19 + 2 + 2 unequal charges on the sphere S³ with the inverse-cube repulsion 1/r³

23 classical particles lie on the unit sphere in ℝ⁴: 19 of kind A with charge q = 1, 2 of kind B with charge q = 6 and 2 of kind C with charge q = 10. A pair at chord distance r has the energy qq′ times 1/r³. Enclose the lowest total energy E₀.

Bounds are rounded outwards (lower ones down, upper ones up). Unless stated otherwise, gaps come from the printed bounds.

With t = x·y = 1 − r²/2, two unit charges have f(t) = 1/(2 − 2t)^(3/2). The zonal polynomials of S³ are P₁ = t, P₂ = (4t² − 1)/3, P₃ = 2t³ − t, P₄ = (16t⁴ − 12t² + 1)/5, … By the addition theorem, Σ_ij z_i z_j P_k(t_ij) ≥ 0 for any weights z.

First take z = q. Then any h = Σ c_k P_k ≤ f with c₁, c₂, … ≥ 0 gives E₀ ≥ [2601c₀ − 291h(1)]/2, as Σq = 51 and Σq² = 291. That is the Delsarte–Yudin problem for M = 867/97 ≈ 8.938 equal particles. If their low multipoles vanished, a particle's partners would have Σ t^j = M⟨t^j⟩ − 1, with the uniform average ⟨t^j⟩, that is −1, 1.2345, −1, 0.1173, … The best h of degree m touches f at the nodes t of their Gauss or Radau rule, with weights w, and proves 145.5 Σ w f. The table uses the unrounded t and w.
m | t (w) | f(t) | lower bound
1 | −0.126 (7.94) | 0.2959 | 341
2 | −1 (1.23), 0.034 (6.71) | 0.1250, 0.3723 | 385.8
3 | −0.833 (1.73), 0.071 (6.21) | 0.1424, 0.3952 | 392.6

A single h touches f at the same t for all pairs, whatever their charges. Instead give pairs of the kinds a and b their own h_ab = c_ab + Σ G_k[a, b] P_k ≤ f. If the matrices G_k are positive semidefinite, each multipole term T_k = ½ Σ_ij q_i q_j G_k[a_i, a_j] P_k(t_ij) is nonnegative, and E is a constant plus Σ_pairs qq′(f − h_ab) + Σ T_k. A certificate of degree 3, checked in interval arithmetic, is
h_AA = 0.5909 + 1.223 P₁ + 1.212 P₂ + 0.826 P₃
h_AB = 0.5533 + 0.876 P₁ + 0.67 P₂ + 0.283 P₃
h_AC = 0.5135 + 0.733 P₁ + 0.488 P₂ + 0.171 P₃
h_BB = 0.4772 + 0.628 P₁ + 0.371 P₂ + 0.098 P₃
h_BC = 0.4387 + 0.525 P₁ + 0.27 P₂ + 0.059 P₃
h_CC = 0.4032 + 0.44 P₁ + 0.197 P₂ + 0.036 P₃
The G_k pass an exact positivity test, with determinants 4.5×10⁻⁷, 3.2×10⁻⁷, 3.7×10⁻⁷. The constant is qq′c_ab for each pair, less ½q² Σ_k G_k[a, a] for each particle:
E₀ ≥ 171 × 0.5909 + 228 × 0.5533 + 380 × 0.5135 + 36 × 0.4772 + 240 × 0.4387 + 100 × 0.4032 − 9.5 × 3.261 − 36 × 1.097 − 100 × 0.673 = 447.342.

Semidefinite programs give the best certificates. The middle columns are the dual optimum's nearest shell with at least 0.05 partners, as t (partners), and are uncertified.
degree | A around A | A around B | A around C | B around B | B around C | C around C | lower bound | seconds
1 | 0.054 (18) | −0.045 (19) | −0.118 (19) | −0.155 (1) | −0.236 (2) | −0.323 (1) | 350 | 0.07
2 | 0.311 (13.22) | 0.158 (14.91) | 0.048 (18.83) | −0.029 (1) | −0.164 (1.89) | −0.318 (0.26) | 408.2 | 0.1
3 | 0.53 (8.5) | 0.293 (12.28) | 0.125 (16.55) | −7×10⁻⁵ (1) | −0.197 (1.74) | −0.409 (0.58) | 447.6 | 0.1
4 | 0.581 (6.91) | 0.296 (13.32) | 0.197 (13.98) | −0.044 (0.39) | −0.22 (2) | −0.326 (0.63) | 459.1 | 0.2
6 | 0.609 (5.5) | 0.368 (10.29) | 0.247 (13.24) | 0.028 (0.64) | −0.142 (1.51) | −0.688 (1) | 468.58 | 0.3
10 | 0.61 (5.47) | 0.368 (10.36) | 0.247 (13.26) | 0.027 (0.64) | −0.144 (1.5) | −0.682 (1) | 468.59 | 0.5
18 | 0.61 (5.47) | 0.368 (10.36) | 0.247 (13.26) | 0.027 (0.64) | −0.144 (1.5) | −0.682 (1) | 468.59 | 0.98

The best of 800 numerical descents has its nearest pairs in these ranges (up to four in a row).
pairs | t (partners) | energy of all such pairs
A around A | 0.68 to 0.53 (5.37), 0.3 (0.11), 0.24 (0.21), 0.14 to −0.16 (5.16) | 109.53
A around B | 0.44 to 0.36 (6), 0.3 to 0.26 (5), −0.27 (2), −0.33 to −0.44 (4) | 110.27
A around C | 0.34 to 0.24 (8), 0.13 to 0.07 (5), −0.32 (2), −0.53 to −0.54 (3) | 160.86
B around B | −0.61 (1) | 6.26
B around C | −0.14 (2) | 69.35
C around C | −0.74 (1) | 15.37
So 468.59 ≤ E₀ ≤ 471.64. Relative to the upper bound, the gap is 17% with a single h of degree 3, and with matrices 26% at degree 1, 13% at 2, 5.1% at 3, 2.7% at 4, 0.65% at 6, 0.65% at 10 and 0.65% at 18.

From unrounded values, the last gap comes from f − h on AC pairs (25%), f − h on AA pairs (22%), f − h on AB pairs (13%), T₄ (11%) and other terms, each no larger (29% in all). In the degree-18 certificate, the top eigenvectors of G₁, G₂, …, times the charges, weight a C 5.3, 3.24, 1.31, −0.37, −1.55, −1.9 times as much as an A, against the charge ratio 10.